Replacing the long-range repulsion in a 12-dot piece of the triangular lattice by a short-range lower bound

The dots, with one orbital each, lie on a triangular grid:

         1
   2   3       4
 5       6   7   8
   9  10      11
    12

The 15 nearest-neighbour bonds are 2–3, 6–7–8, 9–10, 1–3, 2–5, 3–6, 4–7, 4–8, 5–9, 6–10, 7–11, 8–11, 9–12 and 10–12. The Hamiltonian is H = −t Σ hᵢⱼ + U Σ nᵢ↑nᵢ↓ + Σ Vᵢⱼnᵢnⱼ, where hᵢⱼ = Σσ (c†ᵢσ cⱼσ + h.c.) hops along a bond. Here t = 1 and U = 6, so energies are in units of t. The last sum has each pair of dots once. At r spacings apart, Vᵢⱼ is 2/r rounded to 0.01.

E₀ is the lowest energy of this finite extended Hubbard model with three electrons. How much of the repulsion can a short-range model keep, while staying below it as an operator?

Bounds are rounded outwards (lower ones down, upper ones up), and the uniform repulsion W is rounded down. Errors come from the printed numbers.

Up to one-body terms the repulsion is ½Σᵢⱼ Vᵢⱼnᵢnⱼ, with Vᵢᵢ = U. Some of its rows are:
dot 1: 6.00, 1.15, 2.00, 1.15, 0.76, 1.15, 1.00, 0.76, 0.67, 0.76, 0.67, 0.55
dot 2: 1.15, 6.00, 2.00, 0.67, 2.00, 1.15, 0.76, 0.55, 1.15, 1.00, 0.58, 0.76
dot 3: 2.00, 2.00, 6.00, 1.00, 1.15, 2.00, 1.15, 0.76, 1.00, 1.15, 0.76, 0.76
dot 4: 1.15, 0.67, 1.00, 6.00, 0.55, 1.15, 2.00, 2.00, 0.58, 0.76, 1.15, 0.55
dot 5: 0.76, 2.00, 1.15, 0.55, 6.00, 1.00, 0.67, 0.50, 2.00, 1.15, 0.55, 1.00
dot 6: 1.15, 1.15, 2.00, 1.15, 1.00, 6.00, 2.00, 1.00, 1.15, 2.00, 1.15, 1.00

Put xᵢ = nᵢ − ρᵢ, with ρ = (0.11, 0.26, 0.31, 0.19, 0.21, 0.17, 0.29, 0.35, 0.35, 0.28, 0.19, 0.29) rounded from the density of H's numerical ground state, so that Σxᵢ = 0; all eigenvalues below are on such neutral vectors. If V − W is positive semidefinite on them, dropping ½x·(V − W)x can only lower the energy. This is Onsager's argument, and it leaves the repulsion W and a one-body potential. The simpler model's ground state, tried in the full H, also gives an upper bound. A uniform on-site W can be as large as V's least eigenvalue, 3.180, whose charge pattern is (0.13, 0.27, −0.46, 0.08, −0.24, 0.55, −0.36, 0.03, 0.23, −0.37, 0.10, 0.04). With W = 3.18, the dropped term's mean in H's numerical ground state is spread over V's eigenvectors as follows.

eigenvalue v | ⟨x²⟩ along it | ½(v − 3.18)⟨x²⟩
3.180 | 0.2459 | 0.000
3.453 | 0.2526 | 0.034
3.577 | 0.2585 | 0.051
3.733 | 0.2835 | 0.078
3.865 | 0.2980 | 0.102
4.219 | 0.2371 | 0.123
4.725 | 0.1911 | 0.148
5.112 | 0.1676 | 0.162
5.777 | 0.1668 | 0.217
7.166 | 0.0919 | 0.183
8.883 | 0.0345 | 0.098

A small semidefinite program then chooses, for each of three ranges, a W that is positive semidefinite on neutral vectors and makes that mean nearly least, and V − W ⪰ 0 is checked exactly after rounding. The longest-ranged W is not shown. The table has each entry where some W isn't 0.

dot or pair | V | W on-site | W up to one bond
1 | 6.00 | 4.21 | 4.32
2 | 6.00 | 3.70 | 4.55
3 | 6.00 | 2.90 | 4.46
4 | 6.00 | 3.22 | 4.45
5 | 6.00 | 2.90 | 4.59
6 | 6.00 | 2.58 | 4.54
7 | 6.00 | 3.51 | 4.27
8 | 6.00 | 3.83 | 5.05
9 | 6.00 | 3.37 | 4.65
10 | 6.00 | 3.49 | 4.57
11 | 6.00 | 3.35 | 4.64
12 | 6.00 | 4.04 | 4.96
1–3 | 2.00 | 0 | 0.69
2–3 | 2.00 | 0 | 0.73
2–5 | 2.00 | 0 | 0.84
3–6 | 2.00 | 0 | 0.77
4–7 | 2.00 | 0 | 0.55
4–8 | 2.00 | 0 | 0.87
5–9 | 2.00 | 0 | 0.76
6–7 | 2.00 | 0 | 0.64
6–10 | 2.00 | 0 | 0.72
7–8 | 2.00 | 0 | 0.77
7–11 | 2.00 | 0 | 0.58
8–11 | 2.00 | 0 | 0.93
9–10 | 2.00 | 0 | 0.82
9–12 | 2.00 | 0 | 0.98
10–12 | 2.00 | 0 | 0.90

Each interacting model's energy is certified by Cholesky factorization in every spin sector, in about 0.04 s. The best determinant found gives −4.239, which is 0.166 above the last row's upper bound. Errors are measured from that bound, as shares of this correlation energy.

W | largest eigenvalue of V − W | dropped term's mean in H's state | Σ⟨nᵢ↑nᵢ↓⟩ in the simpler model | E₀ ≥ | E₀ ≤ | lower bound's error
none (Hartree) | 8.88 | 4.739 | 0.23 | −9.871 | −3.250 | 3293%
uniform on-site | 5.70 | 1.196 | 0.09 | −5.812 | −4.009 | 848%
on-site | 5.44 | 0.926 | 0.08 | −5.543 | −4.060 | 686%
up to one bond | 2.47 | 0.254 | 0.03 | −4.674 | −4.387 | 162%
up to two bonds | 1.58 | 0.129 | 0.02 | −4.540 | −4.399 | 81%
all of V | 0.00 | 0.000 | 0.02 | −4.406 | −4.405 | –

Cutting V off in the fluctuations x, while keeping the one-body potential, isn't safe. Taking U alone or U and the bonds' Vᵢⱼ as W leaves least eigenvalues of −2.82 and −2.76 in V − W, and gives energies of about −2.534 and −4.143, both above E₀.